3 to 40 fermions held together by a Yukawa potential

N identical fermions move in the three-dimensional continuum at zero total momentum, with H = Σpᵢ²/2m + Σv(rᵢⱼ) over all pairs and v(r) = −exp(−0.2r)/r. Units are ħ = m = 1. They have two spin states. Bound the bottom E of the spectrum when these hold 2 + 1, 3 + 3, 10 + 10 or 20 + 20 particles.

Bounds are rounded outwards (lower ones down, upper ones up), with each boson energy in the summary rounded up. Gaps come from the printed numbers.

Pairs. At zero total momentum H is the sum over pairs of ap² + v with a = 2/N (Hall–Post), so an even pair is above that operator's lowest even level, and an odd pair above its lowest odd one (0 if there is none). Even pairs outnumber odd ones by at most Σ(column − row) over the Young diagram whose columns are the spin populations.
Stars. H is also half the sum, over each choice of a central particle, of the others moving independently around it in ap² + v with a = 1/(N − 1) (Lévy-Leblond). They must fill its levels by Pauli's rule. Let Fₙ be the sum of the lowest n states; labels such as 1p count the levels within a partial wave. A spin state with n particles then contributes [(N − n)Fₙ + nFₙ₋₁]/2.
Upper bounds come from determinants of oscillator orbitals, the lowest being exp(−r²/2s), filled in the order x, y, z, xx, xy, xz, yy, …. With Q quanta, their internal kinetic energy is (Q + (3/2)(N − 1))/2s, and their potential energy is a sum of Talmi integrals Iₖ, the means of v in the densities r²ᵏ exp(−r²/2s). As v is concave in r², any tangent α + λr² lies above it, and that solvable problem bounds E from the same side (envelope theory).

N = 2 + 1. At a = 2/3 the even and odd levels are at least −0.2097 and 0. The diagram gives 0, so on average at least 1.5 of the 3 pairs are odd, and E ≥ 1.5 × (−0.2097) + 1.5 × 0 ≥ −0.3146. At a = 1/2 the lowest states are at or above −0.3269 (1s) and −0.0122 (2s), so E ≥ 0.5 F₂ + 2 F₁ = 0.5 × (−0.3391) + 2 × (−0.3269) ≥ −0.8234. The determinant has Q = 1 and ⟨H⟩ = 2/s + (3/2)I₀ + (3/2)I₁. At s = 5.9, I₀, I₁, … ≈ −0.18735, −0.092597, so ⟨H⟩ ≈ 0.3390 − 0.4199 and E ≤ −0.0809.

N = 3 + 3. At a = 1/3 the even and odd levels are at least −0.5685 and −0.0430. The diagram gives −3, so at least 9 of the 15 pairs are odd, and E ≥ 6 × (−0.5685) + 9 × (−0.0430) ≥ −3.798. At a = 1/5 the lowest states are at or above −1.0615 (1s), −0.1537 (2s) and −0.1478 (1p ×3), so E ≥ 3 F₃ + 3 F₂ = 3 × (−1.3630) + 3 × (−1.2152) ≥ −7.735. The determinant has Q = 4 and ⟨H⟩ = 5.75/s + 5I₀ + 8I₁ + 2I₂. At s = 1.91, I₀, I₁, … ≈ −0.41479, −0.23291, −0.16372, so ⟨H⟩ ≈ 3.0105 − 4.2647 and E ≤ −1.254. The tangent at r = 4.62 has α ≈ −0.16857 and λ ≈ 0.0038722, so E ≤ 15α + 11.5√(12λ) ≤ −0.049.

N = 10 + 10. At a = 1/10 the even and odd levels are at least −2.306 and −0.444. The diagram gives −80, so at least 135 of the 190 pairs are odd, and E ≥ 55 × (−2.306) + 135 × (−0.444) ≥ −186.8. At a = 1/19 the lowest states are at or above −4.554 (1s), −1.000 (2s), −0.998 (1p ×3), −0.354 (3s), −0.352 (2p ×3) and −0.349 (1d ×5), so E ≥ 10 F₁₀ + 10 F₉ = 10 × (−10.307) + 10 × (−9.958) ≥ −202.7. The determinant has Q = 30 and ⟨H⟩ = 29.25/s + (1945/64)I₀ + (1725/16)I₁ − (705/32)I₂ + (945/16)I₃ + (945/64)I₄. At s = 0.372, I₀, I₁, … ≈ −1.126, −0.6958, −0.5257, −0.4296, −0.3662, so ⟨H⟩ ≈ 78.6 − 128.4 and E ≤ −49.8. The tangent at r = 2.02 has α ≈ −0.5625 and λ ≈ 0.05686, so E ≤ 190α + 58.5√(40λ) ≤ −18.6.

N = 20 + 20. At a = 1/20 the even and odd levels are at least −4.803 and −1.060. The diagram gives −360, so at least 570 of the 780 pairs are odd, and E ≥ 210 × (−4.803) + 570 × (−1.060) ≥ −1613. At a = 1/39 the lowest states are at or above −9.552 (1s), −2.244 (2s), −2.243 (1p ×3), −0.897 (3s), −0.896 (2p ×3), −0.894 (1d ×5), −0.433 (4s), −0.432 (3p ×3) and −0.430 (2d ×5), so E ≥ 20 F₂₀ + 20 F₁₉ = 20 × (−29.169) + 20 × (−28.739) ≥ −1159. The determinant has Q = 90 and ⟨H⟩ = 74.25/s + ⟨V⟩. At s = 0.17, ⟨H⟩ ≈ 437 − 747 and E ≤ −310. The tangent at r = 1.51 has α ≈ −0.8084 and λ ≈ 0.1398, so E ≤ 780α + 148.5√(80λ) ≤ −133.

Summary. The first bound puts every pair in the even level. The gap is between the best lower bound and the upper one, relative to the size of the lower bound.
N | no Pauli rule | parity | stars | upper bound | gap
2 + 1 | −0.6291 | −0.3146 | −0.8234 | −0.0809 | 74% (parity)
3 + 3 | −8.528 | −3.798 | −7.735 | −1.254 | 67% (parity)
10 + 10 | −438.2 | −186.8 | −202.7 | −49.8 | 73% (parity)
20 + 20 | −3747 | −1613 | −1159 | −310 | 73% (stars)
Subtracting the energy of a Gaussian state of as many bosons proves that antisymmetry costs at least −0.3146 + 0.4605 = 0.1459 for N = 3, −3.798 + 6.828 = 3.030 for N = 6, −186.8 + 366.3 = 179.5 for N = 20 and −1159 + 3156 = 1997 for N = 40.